The mixture A₄B₃C₂ in a one-dimensional trap, with contact forces

Four bosons A of mass 2, three bosons B of mass 4 and two bosons C of mass 1 move in ℝ, each with p²/2m + ½mx² (ħ = ω = 1). A pair at distance r has V = 0.1δ(r) for AA, V = 0.2δ(r) for AB, V = 0.1δ(r) for AC, V = −0.1δ(r) for BB, V = −0.1δ(r) for BC and V = −0.1δ(r) for CC. E is the ground-state energy.

Bounds, including those on the pairs' levels, are rounded outwards (lower ones down, upper ones up). The gap and percentages come from the printed numbers.

The total mass is 8 + 12 + 2 = 22. Post's identity makes H − 1/2 a sum of pair terms ½wp² + ½kr² + V, with k = mm′/22 and w = (m + m′)²/(22mm′). For gδ(r) the lowest level is η√(wk), where 2Γ(¾ − η/2)/Γ(¼ − η/2) = −γ and γ = g/(w³k)^¼.
pair | number | k | w | √(wk) | γ | η | level ≥
AA | 6 | 2/11 | 2/11 | 0.1818 | 0.5500 | 0.7523 | 0.1367
AB | 12 | 4/11 | 9/44 | 0.2727 | 0.8468 | 0.8501 | 0.2318
AC | 8 | 1/11 | 9/44 | 0.13636 | 0.598764 | 0.76988 | 0.1049
BB | 3 | 8/11 | 2/11 | 0.3636 | −0.3889 | 0.2439 | 0.0886
BC | 6 | 2/11 | 25/88 | 0.2273 | −0.3935 | 0.2403 | 0.0546
CC | 1 | 1/22 | 2/11 | 0.09091 | −0.7778 | −0.0995 | −0.0091
So E ≥ 0.5 + 6 × 0.1367 + 12 × 0.2318 + 8 × 0.1049 + 3 × 0.0886 + 6 × 0.0546 − 0.0091 = 5.5253.

The internal kinetic energy of A₄, B₃ and C₂ can be reshared, since any normalized mix of pᵢ − P/N, pⱼ − P′/N′ and two species' relative momentum is conjugate to r, with P and P′ their total momenta. A share s from N bosons of total mass M gives like pairs w = 4s/M, and n unlike pairs √w = Σ√(s(N − 1)²/Mn) + √((M + M′)²/22MM′n). A gives 0.34 (was 4/11) to AA, 0.57 (was 6/11) to AB and 0.09 (was 1/11) to AC; B gives 0.23 (was 4/11) to AB, 0.66 (was 6/11) to BB and 0.11 (was 1/11) to BC; C gives 0.2 (was 4/11) to AC, 0.65 (was 6/11) to BC and 0.15 (was 1/11) to CC (80 ms to optimize).
pair | w, rounded down | √(wk) | γ | η | level ≥
AA | 0.34 × 1/2 ≥ 0.17000 | 0.1758 | 0.5784 | 0.7626 | 0.1340
AB | [√(0.57 × 3/32) + √(0.23 × 1/36) + √(25/1584)]² ≥ 0.19072 | 0.2633 | 0.8924 | 0.8633 | 0.2273
AC | [√(0.09 × 9/64) + √(0.2 × 1/16) + √(25/704)]² ≥ 0.17036 | 0.1244 | 0.6868 | 0.8001 | 0.0995
BB | 0.66 × 1/3 ≥ 0.22000 | 0.4000 | −0.3371 | 0.2826 | 0.1130
BC | [√(0.11 × 1/18) + √(0.65 × 1/12) + √(49/792)]² ≥ 0.31320 | 0.2386 | −0.3658 | 0.2613 | 0.0623
CC | 0.15 × 2 ≥ 0.30000 | 0.1168 | −0.5343 | 0.1268 | 0.0148
Now E ≥ 0.5 + 6 × 0.1340 + 12 × 0.2273 + 8 × 0.0995 + 3 × 0.1130 + 6 × 0.0623 + 0.0148 = 5.5552.

From above take exp(−½Σar²), with a = 0.15 for AA, 0.23 for AB, 0.06 for AC, 0.92 for BB, 0.23 for BC and 0.068 for CC. A pair has ⟨r²⟩ = (1/2)R and ⟨δ⟩ = 1/√(πR), where R is its resistance in a network of conductances a. Modes within A have stiffness 4 × 0.15 + 3 × 0.23 + 2 × 0.06 = 1.41, within B have stiffness 4 × 0.23 + 3 × 0.92 + 2 × 0.23 = 4.14 and within C have stiffness 4 × 0.06 + 3 × 0.23 + 2 × 0.068 = 1.066. Energies are rounded up.
pair | R | (1/4)a(1/m + 1/m′) | (1/4)kR | ⟨V⟩ | all such pairs
AA | 2/1.41 ≈ 1.418 | 0.0375 | 0.0645 | 0.0474 | 0.8964
AB | (3/4)/1.41 + (2/3)/4.14 + 1/3.116 ≈ 1.014 | 0.0432 | 0.0922 | 0.1121 | 2.9700
AC | (3/4)/1.41 + (1/2)/1.066 + 1/1.400 ≈ 1.715 | 0.0225 | 0.0390 | 0.0431 | 0.8368
BB | 2/4.14 ≈ 0.4831 | 0.1150 | 0.0879 | −0.0811 | 0.3654
BC | (2/3)/4.14 + (1/2)/1.066 + 1/1.789 ≈ 1.189 | 0.0719 | 0.0541 | −0.0517 | 0.4458
CC | 2/1.066 ≈ 1.876 | 0.0340 | 0.0214 | −0.0411 | 0.0143
With the centre of mass, E ≤ 6.0287.

So 5.5552 ≤ E ≤ 6.0287. The gap 0.4735 is 18% of the trial state's Σ|⟨V⟩| = 2.57, and resharing closed 6% of Post's. Gaussians of the unrounded widths overshoot the reshared levels by totals of 0.0472 for AA, 0.2883 for AB, 0.0594 for AC, 0.0230 for BB, 0.0357 for BC and 0.0055 for CC, leaving 0.0144 for the trial state's extra kinetic energy and rounding. Repulsion wins, as E is above the free 4.5.

Changing only AB gives:
V for AB | A's share to AB | Post | reshared | upper
−0.2δ(r) | 0.818 | 2.183 | 2.386 | 2.946
0.1δ(r) | 0.55 | 5.045 | 5.079 | 5.334
0.4δ(r) | 0.672 | 6.139 | 6.173 | 7.295